A lower bound on the ⁶S° energy of Se²⁹⁺, starting from three moments of the distance between electrons

In Se²⁹⁺, N = 5 electrons move around a fixed nucleus of charge Z = 34. In atomic units their nonrelativistic Hamiltonian is H = Σ h_i + Σ 1/r_ij, with h = −½∇² − Z/r and the second sum over the 10 pairs. We bound E, the lowest energy with total spin S = 5/2, orbital angular momentum L = 0 and odd parity, in the continuum and not just in a basis set. H conserves those and the z components of S and L, so we fix them all. States and levels of H always mean those of this sector. Working is shown rounded, but the final bounds have been verified in interval arithmetic from the exact integrals. Bounds on E are rounded outwards, and the windows between them come from the printed numbers. Some other working uses unrounded values, so its last digits may not match, and a number printed as zero may only be small.

Shells and pairs
The levels of h are −Z²/2n², which is −578 for the K shell (1s) and −144.5 for the L shell (2s and 2p). Call everything orthogonal to them external, or X. There h ≥ −Z²/18 = −64.22. All the spins are parallel, so the K shell holds at most one electron. The lowest occupation of the shells is KL⁴, with a one-electron energy of −Z² = −1156. Its only ⁶S° term comes from the configuration 1s 2s 2p³.

The mean of any function of r₁₂ in a pair state is a combination of the direct and exchange radial integrals F^k and G^k of its k-th Legendre component. For Z = 1 these are:
integral | r₁₂ | 1/r₁₂ | 1/r₁₂²
F⁰(1s,2s) | 1007/162 | 17/81 | 0.09007
G⁰(1s,2s) | −896/19683 | 16/729 | 512/10935
F⁰(1s,2p) | 2549/486 | 59/243 | 0.08833
G¹(1s,2p) | −896/2187 | 112/2187 | 256/3645
F⁰(2s,2p) | 2001/256 | 83/512 | 17/420
G¹(2s,2p) | −837/256 | 45/512 | 3/56
F⁰(2p,2p) | 1815/256 | 93/512 | 11/210
F²(2p,2p) | −165/256 | 45/512 | 2/21

They scale as 1/Z, Z and Z². Here are the pair states at Z = 34, with the mean number of pairs that the ⁶S° term has in each.
pair | number | integrals | ⟨r₁₂⟩ | ⟨1/r₁₂⟩ | ⟨1/r₁₂²⟩
1s2s ³S | 1 | F⁰ − G⁰ | 0.1842 | 6.390 | 49.99
1s2p ³P° | 3 | F⁰ − (1/3)G¹ | 0.1583 | 7.675 | 75.05
2s2p ³P° | 3 | F⁰ − (1/3)G¹ | 0.2619 | 4.516 | 26.15
2p² ³P | 3 | F⁰ − (1/5)F² | 0.2123 | 5.578 | 38.53

The upper bound
Summed over the pairs, the repulsion is 6.390 + 3·7.675 + 3·4.516 + 3·5.578 = 59.70, so the hydrogenic state has the energy −1096.30. With Z − q in place of Z in its orbitals, it has −(Z² − q²) + 1.756(Z − q). That is least at q = 0.878, and gives E ≤ −1097.07. Hydrogenic orbitals with the separate charges 33.9 for 1s, 33.1 for 2s and 32.3 for 2p, made orthogonal in order of n, give E ≤ −1097.56.

A first lower bound
Bazley's inequality says that 1/r₁₂ ≥ Π(Π r₁₂ Π)⁻¹Π for any projector Π on pair states. For each pair we may choose Π according to where the other electrons are, since that commutes with everything that acts on the pair. Take Π to project on the KL or LL pair states, whichever makes the number of K electrons 1, and Π = 0 if neither does. The resulting Hamiltonian conserves the occupation of the shells. With one K electron, each pair within the K and L shells keeps a repulsion of 1/⟨r₁₂⟩. All other pairs keep nothing.

In KL⁴ the repulsion kept is 5.430 + 3·6.318 + 3·3.818 + 3·4.710 = 49.97, which gives an energy of −1106.03. In KL³X, the K and L electrons must have spin 2. Of such terms, 1s 2s 2p² ⁵P keeps the least repulsion, 5.430 + 2·6.318 + 2·3.818 + 4.710 = 30.41. In the same way, each other occupation that occurs in the sector has a floor under its energy.
occupation | one-electron energy ≥ | lowest term | repulsion kept | floor
KL³X | −1075.72 | 1s 2s 2p² ⁵P | 30.41 | −1045.31
KL²X² | −995.44 | 1s 2s 2p ⁴P° | 15.57 | −979.88
L⁴X | −642.22 | – | 0 | −642.22
L³X² | −561.94 | – | 0 | −561.94
Of the remaining occupations that symmetry doesn't rule out, KLX³ has the lowest floor, −909.74.
Every floor is higher, so E ≥ −1106.04.

Spending the spare energy
The other occupations have energy to spare, and we can trade it for more repulsion in the lowest one. Write V = 1/r₁₂, W = Π(Π r₁₂ Π)⁻¹Π and Q = 1 − Π. Bazley's inequality loses Δ = ΠVΠ − W. For any operator Y, expanding (1 − r₁₂Y)†V(1 − r₁₂Y) ≥ 0 gives V ≥ Y + Y† − Y†r₁₂Y. With Y = (1 − τ)W + τVΠ, that is V ≥ ΠVΠ − (1 − τ)²Δ + τ(QVΠ + ΠVQ). The last term takes the pair out of Π, and we remove it by completing a square with any κ > 0:
V ≥ ΠVΠ − (1 − τ)²Δ − τ²σ²/κ − κQ, where σ² = ΠV²Π − (ΠVΠ)².
The best τ is Δκ/(Δκ + σ²), which recovers τΔ. In return, a pair that is outside Π now attracts with strength κ. We use this only where the other electrons' shells are those of KL⁴ less a pair in Π, with its own κ and τ for KL and LL pairs, and keep Bazley's inequality elsewhere.

For example, 1s2p ³P° has Δ = 7.675 − 1/0.1583 = 1.36 and σ² = 75.05 − 7.675² = 16.1. For small κ a class of pairs recovers about κΔ²/σ². Q can be divided as well. Let a pair with both electrons external pay κ′ in place of κ. If σ′² is the share of σ² that comes from such states, then σ²/κ becomes (σ² − σ′²)/κ + σ′²/κ′. Finding σ′² takes further exact integrals, beyond the three moments. Summed over the pairs:
pairs | Δ | σ² | σ′² | Δ²/σ²
KL | 5.03 | 57.6 | 16.3 | 0.44
LL | 4.70 | 39.5 | 18.0 | 0.56

Each other occupation pays for every pair whose removal leaves the same shells as removing a pair from KL⁴. Its spare energy, the height of its floor above −1106.03, has to cover both that payment and the gain in the bound.
occupation | spare energy | payment
KL³X | 60.72 | κ_KL + 3κ_LL
KL²X² | 126.2 | κ′_LL
L⁴X | 463.8 | 4κ_KL
L³X² | 544.1 | κ′_KL

The occupation with the least to spare for each payment is KL³X. A unit of its spare energy buys at first 0.44 from KL pairs or 0.56/3 = 0.19 from LL pairs, if κ′ = κ. We optimize the prices in several forms, to two digits, and note which occupation has the least left over.
form | κ_KL | κ_LL | κ′_KL | κ′_LL | least left over | gain
all equal | 13 | 13 | 13 | 13 | KL³X | 5.53
only KL pairs | 56 | 0 | 56 | 0 | KL³X | 4.18
only LL pairs | 0 | 19 | 0 | 19 | KL³X | 3.26
κ′ = κ in each class | 26 | 9.5 | 26 | 9.5 | KL³X | 5.98
all free | 25 | 9.4 | 530 | 110 | KL³X | 6.86

The proof
KL pairs: σ²/κ is 41.3/25 + 16.3/530 = 1.68, so take τ = 0.75 ≈ 5.03/(5.03 + 1.68). The loss is 0.25²·5.03 + 0.75²·1.68 = 1.26.
LL pairs: σ²/κ is 21.5/9.4 + 18.0/110 = 2.45, so take τ = 0.66 ≈ 4.70/(4.70 + 2.45). The loss is 0.34²·4.70 + 0.66²·2.45 = 1.61.
So KL⁴ keeps a repulsion of 59.70 − 2.88 = 56.82, for an energy of −1099.18. After paying, the lowest other floors are −1045.31 − 25 − 3·9.4 = −1098.51 for KL³X, −561.94 − 530 = −1091.94 for L³X² and −979.88 − 110 = −1089.88 for KL²X².

Result
−1099.18 ≤ E ≤ −1097.56. The window of 1.62 is 2.7% of the hydrogenic state's repulsion, where Bazley's inequality alone left 8.48.